Quantum free energy of two quartic wells joined by a spring at T = 1

With ħ and Boltzmann's constant 1, H = (p_x² + p_y²)/2 + V on the whole plane, and V = 2(x − y)² + (1/4)x⁴ + y⁴. Bound F = −T ln Z, where Z = tr e^(−H/T).

Bounds are rounded outwards (lower ones down, upper ones up), and the gaps between them come from the printed numbers, unless stated otherwise.

Expanded, V = (1/4)x⁴ + y⁴ + 2x² − 4xy + 2y².

Take a Gaussian state centred at 0 with covariances [2/5, 4/25; 4/25, 7/25] in position and [7/5, −1/5; −1/5, 8/5] in momentum. By Wick, ⟨x⁴⟩ = 12/25, ⟨y⁴⟩ = 147/625, ⟨x²⟩ = 2/5, ⟨xy⟩ = 4/25 and ⟨y²⟩ = 7/25, so ⟨H⟩ = 3/2 + 3/25 + 147/625 + 4/5 − 16/25 + 14/25 = 3219/1250. The covariances' product has eigenvalues (n + ½)² = (59 − √511)/125, (59 + √511)/125, and those Bose occupations give the entropy S = Σ[(n + 1)ln(n + 1) − n ln n] ≈ 0.8821. Any state has ⟨H⟩ − TS ≥ F (Gibbs–Bogoliubov), so F ≤ 1.6931.

Oscillator states |n,m⟩ of frequencies 2 and 5/2 have ⟨H⟩ = (3/32)n² + (6/25)m² + (67/32)n + (229/100)m + 3507/1600, whose lowest values are 2.192, 4.379, 4.722, 6.754, 6.909, 7.732. By Peierls's inequality their Boltzmann factors sum to at most Z, so all those with n, m ≤ 17 together give F ≤ 1.9951.

From below, V = (9/4)x² − 4xy + 3y² − 5/16 + P with P = (1/4)(x² − 1/2)² + (y² − 1/2)² ≥ 0. Dropping P lowers every level, and leaves a harmonic well with floor −5/16, Hessian [9/2, −4; −4, 6] and ω² = (21 − √265)/4, (21 + √265)/4. The floor plus Σ T ln(2 sinh(ω/2T)), about −0.3125 + 0.1316 + 1.4780, gives F ≥ 1.2971.

Golden–Thompson, tr e^(A+B) ≤ tr e^A e^B, puts F above its classical value: Z ≤ (T/2π) ∫e^(−V/T). The first factor is 0.159155, and interval arithmetic puts the integral at most 1.97261, so F ≥ 1.1585.

Jensen's inequality for paths about their centroid (Feynman–Hibbs) smears V with variance 1/(12T) = 1/12 into (1/4)x⁴ + y⁴ + (17/8)x² − 4xy + (5/2)y² + 23/64. The same formula then bounds Z from below, with an integral of at least 1.15155, so F ≤ 1.6968.

Another split, picked for its gap in a larger basis, is V = 4x² − 4xy + 6y² − 8 + P with P = (1/4)(x² − 4)² + (y² − 2)². Now keep P, and let Π project on the harmonic well's states of few quanta. The levels of ΠHΠ bound F from above. Replacing P by the smaller PΠ(ΠPΠ)⁻¹ΠP (Bazley–Fox) bounds it from below, and changes only finitely many harmonic levels, so the rest sum exactly. Gaps are relative to the estimated mean energy above V's minimum, Δ ≈ 2.56.
quanta | states | F ≥ | F ≤ | gap/Δ | time
1 | 3 | −0.751 | 1.932 | 105% | <0.01 s
2 | 6 | 0.897 | 1.757 | 34% | <0.01 s
4 | 15 | 1.639 | 1.667 | 1.1% | 0.01 s
6 | 28 | 1.6563 | 1.6575 | 0.047% | 0.02 s
8 | 45 | 1.656708 | 1.656806 | 0.0038% | 0.02 s
12 | 91 | 1.6567311 | 1.6567321 | 3.9×10⁻⁵% | 0.06 s
With 15 states the first levels lie in [1.9971, 1.9977], [3.26, 3.30], [4.81, 4.86], [5.127, 5.137], [5.77, 6.72], [6.69, 7.15]. With the first split, 45 states would leave an unrounded gap of 0.084% of Δ. That split's harmonic bound beats the first row's lower bound.

These are the bounds on F over a range of temperatures, with each simple method's parameters chosen anew.
T | harmonic: F ≥ | classical: F ≥ | 91 states | Gaussian: F ≤ | Peierls: F ≤ | Hibbs: F ≤
2 | −0.376 | −0.044 | [0.258, 0.259] | 0.346 | 0.772 | 0.266
1 | 1.297 | 1.158 | [1.656, 1.657] | 1.694 | 1.996 | 1.697
1/2 | 1.714 | 1.173 | [1.957, 1.958] | 1.974 | 2.180 | 2.159
1/4 | 1.790 | 0.885 | [1.995, 1.996] | 2.009 | 2.189 | 2.852